Grand potential of free fermions on a three-dimensional net with coordination 3, 4, 5 and 6 at T = 1

The infinite net has sites A to E in each cell (r₁,r₂,r₃). The bonds are A–B(0,−1,0), A–C, A–C(0,0,−1), B–D, B–D(1,0,0), B–D(0,0,−1), C–E, C–E(0,0,−1), D–E, D–E(−1,0,0), D–E(−1,0,−1) and their translates, where a bare letter means cell 0. Spinless fermions hop with the one-particle matrix h, whose elements are −1 on every bond, at zero chemical potential. With Boltzmann's constant 1, bound W = −T ln 2 − Ω, where Ω is the grand potential per site.

Bounds are rounded outwards (lower ones down, upper ones up), and the gaps between them come from the printed numbers.

Over h's eigenvalues ε, Ω = ⟨ε⟩/2 − T⟨ln 2cosh(ε/2T)⟩. So W is the mean of g(x) = ln cosh((1/2)√x) over the spectrum of x = h². As a sum of T ln(1 + x/ν²) over Matsubara frequencies ν, g has derivatives of alternating sign. The absolute entries of h map the site weights (2, 4, 3, 6, 5) to (10, 20, 14, 27, 24), at most 5 times as much, so x ≤ 25.

Summing the squares in a row of hᵏ gives the diagonal of h²ᵏ.
At A, h²: 3×1² = 3; h⁴: 3² + 2² + 7×1² = 20; h⁶: 2×7² + 6² + 2×3² + 8×2² + 11×1² = 195.
At B, h²: 4×1² = 4; h⁴: 4² + 3×2² + 11×1² = 39; h⁶: 3×11² + 6² + 4×4² + 2×3² + 11×2² + 10×1² = 535.
At C, h²: 4×1² = 4; h⁴: 4² + 3×2² + 6×1² = 34; h⁶: 2×10² + 2×7² + 4² + 4×3² + 7×2² + 12×1² = 390.
At D, h²: 6×1² = 6; h⁴: 6² + 7×2² + 7×1² = 71; h⁶: 2×13² + 12² + 3×11² + 2×5² + 4×4² + 4×3² + 12×2² + 8×1² = 1051.
At E, h²: 5×1² = 5; h⁴: 5² + 6×2² + 9×1² = 58; h⁶: 2×13² + 12² + 2×10² + 2×5² + 4² + 4×3² + 10×2² + 9×1² = 833.

For k = 0, 1, …, the moments mₖ = ⟨xᵏ⟩ begin 1, 22/5, 222/5, 3004/5, 9382, 792902/5, 2813964, 51583738. The means of (25 − x)xᵏ begin 103/5, 328/5, 2546/5, 5638, 379848/5, 1150546.

A Gauss, Radau or Lobatto rule replaces the spectrum by a few weighted nodes with the same moments up to order K, fixing none, one or both ends of x's range as nodes. The others are the roots of a polynomial that is orthogonal under the weight which vanishes at those ends. The rule integrates a Hermite interpolant of g, whose remainder has one sign, so rules with a node at 0 give lower bounds and the others upper bounds.
K = 1: Lobatto gives (103/125) g(0) + (22/125) g(25), so W ≥ 0.319.
   Gauss gives g(22/5), so W ≤ 0.472.
K = 2: Radau gives (313/555) g(0) + (242/555) g(111/11), so W ≥ 0.408.
   Radau gives 0.9443 g(328/103) + 0.05572 g(25) ≈ 0.335 + 0.101, so W ≤ 0.436.
K = 3: Lobatto gives 0.4860 g(0) + 0.49027 g(1273/164) + 0.023776 g(25) ≈ 0 + 0.37247 + 0.04312, so W ≥ 0.4155.
   Gauss, from the roots of 313x² − 5068x + 8402, gives 0.79705 g(1.8750) + 0.202948 g(14.3167) ≈ 0.17381 + 0.24784, so W ≤ 0.4217.
K = 4: Radau, from the roots of 4201x² − 91283x + 347501, gives 0.3809 g(0) + 0.5052 g(4.922) + 0.11386 g(16.807) ≈ 0 + 0.2624 + 0.1563, so W ≥ 0.4187.
   Radau, from the roots of 77327x² − 1034241x + 1382102, gives 0.73479 g(1.5059) + 0.25410855 g(11.869007) + 0.01110 g(25) ≈ 0.13042 + 0.26956 + 0.02013, so W ≤ 0.4202.
K = 5: Lobatto, from the roots of 691051x² − 13204601x + 43104227, gives 0.3467 g(0) + 0.502719 g(4.17775) + 0.14546 g(14.930) + 0.005123 g(25) ≈ 0 + 0.22653 + 0.18322 + 0.00929, so W ≥ 0.41904.
   Gauss, from the roots of 661901x³ − 17839027x² + 110720785x − 92788776, gives 0.613998 g(0.99022) + 0.310417 g(7.7917) + 0.0755848 g(18.169) ≈ 0.07306 + 0.23656 + 0.10976, so W ≤ 0.41938.

Gaps are relative to the last row's midpoint, W ≈ 0.419, and K = 9 is skipped.
K | W ≥ | W ≤ | gap/W
6 | 0.419206 | 0.419289 | 0.020%
7 | 0.419225 | 0.419246 | 0.0050%
8 | 0.4192352 | 0.4192405 | 0.0013%
10 | 0.41923715 | 0.41923751 | 8.6×10⁻⁵%
These rules and 14 exact moments took 0.6 s. The high-temperature series begins 11/20 − 37/160 + 751/3600 − 79747/322560 ≈ 0.2801. At K = 8, knowing only x ≤ 50 gives W ≤ 0.4192428, and having no ceiling W ≤ 0.4192457, which multiply the gap by 1.4 and 2.0.

Now reverse the hopping's sign on the bond C–E and its translates.
At A, h²: 3×1² = 3; h⁴: 3² + 7×1² = 16; h⁶: 6² + 2×5² + 5×2² + 13×1² = 119.
At B, h²: 4×1² = 4; h⁴: 4² + 3×2² + 11×1² = 39; h⁶: 3×11² + 6² + 3×4² + 10×2² + 12×1² = 499.
At C, h²: 4×1² = 4; h⁴: 4² + 6×1² = 22; h⁶: 2×6² + 2×5² + 3×2² + 16×1² = 150.
At D, h²: 6×1² = 6; h⁴: 6² + 6×2² + 7×1² = 67; h⁶: 12² + 5×11² + 4×4² + 2×3² + 11×2² + 12×1² = 887.
At E, h²: 5×1² = 5; h⁴: 5² + 3×2² + 9×1² = 46; h⁶: 12² + 2×11² + 2×6² + 4² + 2×3² + 7×2² + 13×1² = 533.
The moments become 1, 22/5, 38, 2188/5, 29534/5, 434822/5, …, first differing at m₂. With the same K for both models, it takes K = 3 to prove that this lowers Ω, by W ≥ 0.4275 against the old bound, W ≤ 0.4217.